Lowest level of a polyomino of 18 squares with free and attractive walls

· A · · · ·
· B C D E ·
F G H I J K
L M N O · ·
· P Q R · ·

In the union of these 18 unit squares, a particle has the energy ∫|∇ψ|² + ∮αψ², so that ∂ψ/∂n + αψ = 0 on the boundary. Here α = −0.5 along the left of AB, the right of A and the bottom of JK; and α = 0 (free, or Neumann) on every other wall. Bound the lowest eigenvalue λ, in the continuum. How does λ respond to a change of one wall?

Bounds are rounded outwards (lower ones down, upper ones up). Gaps come from the printed bounds.

A constant ψ gives λ ≤ (−0.5×5)/18 = −5/36. Along a straight run of squares, the energy per unit probability is at least the lowest level of an interval with the same length and end coefficients.

direction | runs | length | α at the ends | level ≥
along x | A | 1 | −0.5, −0.5 | −1.090
along x | BCDE | 4 | −0.5, 0 | −0.267
along x | FGHIJK | 6 | 0, 0 | 0
along x | LMNO | 4 | 0, 0 | 0
along x | PQR | 3 | 0, 0 | 0
along y | ABGMP | 5 | 0, 0 | 0
along y | CHNQ, DIOR | 4 | 0, 0 | 0
along y | EJ | 2 | −0.5, 0 | −0.360
along y | FL | 2 | 0, 0 | 0
along y | K | 1 | −0.5, 0 | −0.596

No square's two runs are cheaper than A's, so slicing gives λ ≥ −1.09.

From above, try a piecewise bilinear ψ with these corner values:

 · 17 18  ·  ·  ·  ·
 · 15 10  4  3  3  ·
 3  6  5  4  3  3  4
 3  3  3  3  3  5  5
 2  2  2  2  2  ·  ·
 ·  2  2  2  2  ·  ·

Summed over A to R, ∫|∇ψ|² = (210 + 364 + 136 + 6 + 0 + 36 + 40 + 16 + 4 + 16 + 16 + 6 + 6 + 6 + 6 + 0 + 0 + 0)/6 = 434/3 and ∫ψ² = (8196 + 3094 + 1252 + 444 + 324 + 522 + 670 + 514 + 382 + 448 + 658 + 228 + 228 + 228 + 228 + 144 + 144 + 144)/36 = 4462/9. The integral of ψ² is 616 where α = −0.5. So λ ≤ −735/2231 ≤ −0.3294.

Hersch's method gives each shared edge its own number p, and adds p∫ψ² over that edge to the energy on one side and −p∫ψ² on the other, which changes nothing in total. Each square then separates into intervals with these Robin coefficients at their ends (α at walls), and λ is at least the lowest square's level. The table gives each interval's two coefficients and its ground state, with rounded constants and coordinates measured within the square, and adds up the exact levels, each rounded down.

square | x ends: ground state | y ends: ground state | level ≥
A | (−0.5, −0.5): cosh(1.04x − 0.52) | (0.77, 0): cos(0.779(1−y)) | −1.090 + 0.607 = −0.483
B | (−0.5, 0.93): sinh(0.175(1−x) + 0.19) | (1.16, −0.77): sinh(0.668y + 0.66) | −0.031 − 0.447 = −0.478
C | (−0.93, 0.65): cosh(0.985(1−x) + 0.79) | (0.59, 0): cos(0.700(1−y)) | −0.970 + 0.490 = −0.480
D | (−0.65, 0.3): cosh(0.783(1−x) + 0.40) | (0.14, 0): cos(0.366(1−y)) | −0.614 + 0.133 = −0.481
E | (−0.3, 0): cosh(0.577(1−x)) | (−0.14, 0): cosh(0.383(1−y)) | −0.333 − 0.147 = −0.480
F | (0, −0.7): cosh(0.948x) | (0.49, 0): cos(0.648(1−y)) | −0.898 + 0.419 = −0.479
G | (0.7, 0.44): cos(1.01x − 0.60) | (0.61, −1.16): cosh(1.23y + 0.54) | 1.027 − 1.511 = −0.484
H | (−0.44, 0.49): sinh(0.404(1−x) + 1.2) | (0.67, −0.59): sinh(0.554y + 1.2) | −0.163 − 0.308 = −0.471
I | (−0.49, −0.14): cosh(0.838(1−x) − 0.17) | (0.45, −0.14): cos(0.473y − 0.76) | −0.703 + 0.223 = −0.480
J | (0.14, −0.12): sin(0.0564x + 0.38) | (−0.5, 0.14): cosh(0.698(1−y) + 0.20) | 0.003 − 0.487 = −0.484
K | (0.12, 0): cos(0.340(1−x)) | (−0.5, 0): cosh(0.772(1−y)) | 0.115 − 0.596 = −0.481
L | (0, 0.1): cos(0.311x) | (0, −0.49): cosh(0.763y) | 0.096 − 0.582 = −0.486
M | (−0.1, 0.07): cosh(0.193(1−x) + 0.38) | (0.47, −0.61): cosh(0.669y + 0.87) | −0.038 − 0.447 = −0.485
N | (−0.07, 0.2): cos(0.333x + 0.21) | (0.4, −0.67): cosh(0.767y + 0.58) | 0.111 − 0.590 = −0.479
O | (−0.2, 0): cosh(0.463(1−x)) | (0.36, −0.45): cosh(0.510y + 0.88) | −0.215 − 0.260 = −0.475
P | (0, 0.08): cos(0.279x) | (0, −0.47): cosh(0.744y) | 0.077 − 0.554 = −0.477
Q | (−0.08, 0.07): cosh(0.125(1−x) + 0.63) | (0, −0.4): cosh(0.678y) | −0.016 − 0.460 = −0.476
R | (−0.07, 0): cosh(0.268(1−x)) | (0, −0.36): cosh(0.638y) | −0.072 − 0.408 = −0.480

Hence λ ≥ −0.486, set by L. Subdividing tightens this. Each row below uses the optimal p on its grid for the lower bound, and Rayleigh–Ritz with piecewise biquadratic functions for the upper one. Graded parts grow as 1:3:5:… from both ends.

parts per side | numbers p | functions | lower | upper | gap/(−upper) | time
1 | 25 | 95 | −0.481 | −0.423 | 14% | 10 ms
2 equal | 122 | 333 | −0.456 | −0.430 | 6.0% | 20 ms
4 graded | 532 | 1241 | −0.4412 | −0.4344 | 1.6% | 60 ms
8 graded | 2216 | 4785 | −0.4370 | −0.4352 | 0.41% | 0.2 s
16 graded | 9040 | 18785 | −0.43578 | −0.43532 | 0.11% | 1.2 s

With a single wall changed, the same two methods give these enclosures of λ, for seven of the 14 walls.

wall | α | lower | upper
bottom of JK | −0.5 → 0 | −0.4310 | −0.4301
right of A | −0.5 → 0 | −0.2443 | −0.2439
left of AB | −0.5 → 0 | −0.2135 | −0.2131
right of K | 0 → ∞ | −0.4314 | −0.4305
top of F | 0 → ∞ | −0.3874 | −0.3808
top of A | 0 → ∞ | −0.2031 | −0.2026
right of E | 0 → ∞ | −0.4291 | −0.4280